Is there a gap in a qubit chain with the moves 0101 ↔ 1001 and 0111 ↔ 1110?

Each site of an infinite chain has the states |0⟩, |1⟩, and H = Σhᵢ, where hᵢ acts on 4 consecutive sites as P₁ + P₂ + (1/2)P₃, with orthogonal projectors on
P₁: 2|0101⟩ − 3|1001⟩
P₂: |0111⟩ − |1110⟩
P₃: |1000⟩
Bound Δ, the infimum of the positive spectrum over all finite defects and domain walls between zero-energy states.

Lower bounds on the levels εₘ are rounded down.

The moves conserve the count N(1). Up to period 3, the repeating patterns on which no term acts are 0, 1 and 011.

On 5 sites, h₁+h₂ splits the strings on which it acts into connected classes:
00101 01001 (and 5 more with this spectrum): [[4,−6], [−6,9]]/13, eigenvalues 0, 1
00111 01110 11100: [[1,−1,0], [−1,2,−1], [0,−1,1]]/2, eigenvalues 0, 1/2, 3/2
01000 (and 3 more with this spectrum): 1/2

On 7 sites, h₁+h₂+h₃+h₄ has these lowest classes:
0000111 0001110 0011100 0111000 1110000: [[1,−1,0,0,0], [−1,2,−1,0,0], [0,−1,2,−1,0], [0,0,−1,3,−1], [0,0,0,−1,2]]/2, characteristic polynomial (2x − 1)(2x − 3)(8x³ − 24x² + 16x − 1), eigenvalues 0.0696, 1/2, 0.873, 3/2, …
0001111 0011101 0110101 0111001 1110001: [[13,−13,0,0,0], [−13,26,0,−13,0], [0,0,8,−12,0], [0,−13,−12,44,−13], [0,0,0,−13,26]]/26, characteristic polynomial 208x⁵ − 936x⁴ + 1364x³ − 752x² + 129x − 4, eigenvalues 0.0394, 0.230, 0.780, 1.22, …
0010101 0011001 0100101 0101001 1000101 1001001: [[16,−12,−12,0,0,0], [−12,18,0,0,0,0], [−12,0,26,−12,0,0], [0,0,−12,26,0,−12], [0,0,0,0,21,−12], [0,0,0,−12,−12,36]]/26, eigenvalues 0.00928, 0.381, 0.668, 1.03, …
the 13 strings connected to 0010111: eigenvalues 0.00458, 0.0681, 0.185, 0.323, …
1010111 1011110 1100111 1101110 1111010 1111100: [[21,−13,−12,0,0,0], [−13,26,0,0,−13,0], [−12,0,31,−13,0,0], [0,0,−13,26,0,−13], [0,−13,0,0,13,0], [0,0,0,−13,0,13]]/26, characteristic polynomial x(2x − 1)(x − 1)(2x − 3)(4x² − 8x + 1), eigenvalues 0, (2 − √3)/2, 1/2, 1, 3/2, …

Lower bounds. Let εₘ be the least nonzero level of m consecutive terms with open ends. Terms more than 3 apart commute, so their products are ≥ 0, and ‖h‖ ≤ 1. Squaring the block and adding its translates, as Knabe did, then gives Δ ≥ (mεₘ − 3²)/(m − 3), which no length below makes positive. A semidefinite program also looks for a γ for which H² − γH splits into positive m-term pieces and positive distant products, so Δ ≥ γ.
m | largest matrix | εₘ ≥ | in the class of | unknowns in the program | γ | seconds
4 | 13 | 0.00458 | 0010111 | 58 | fails (≈ −0.89) | 0.08
5 | 22 | 0.00195 | 01010111 | 240 | fails (≈ −0.84) | 0.2
6 | 49 | 0.00201 | 000111111 | – | not run | 0.08
7 | 101 | 0.00227 | 0101011111 | – | not run | 0.1
8 | 192 | 0.00173 | 01010111111 | – | not run | 0.2

Upper bounds. H maps a finite defect in such patterns only to other shapes and positions of it, and any positive level among these is at least Δ (z is the Bloch phase per step, tried at ±1). A search of hundreds of defects for low levels gave these examples:
- …000 101101… and …000 10 011011… form a closed class, which stays in place. On it 13H = [[4,−6], [−6,9]]. Here there is 1 zero mode, and the next level is 1.
- …000 1 000… cannot move. On it H = 1/2.
- …111 0 111… only hops, in steps of 3. On it 2H = 2 − z − z⁻¹. Its rank is 0 at z = 1 but 1 at z = −1. So a band rises continuously from zero, as about 4.5 times the squared change in wave number.

Hence Δ = 0, and no block of any length could give a positive bound.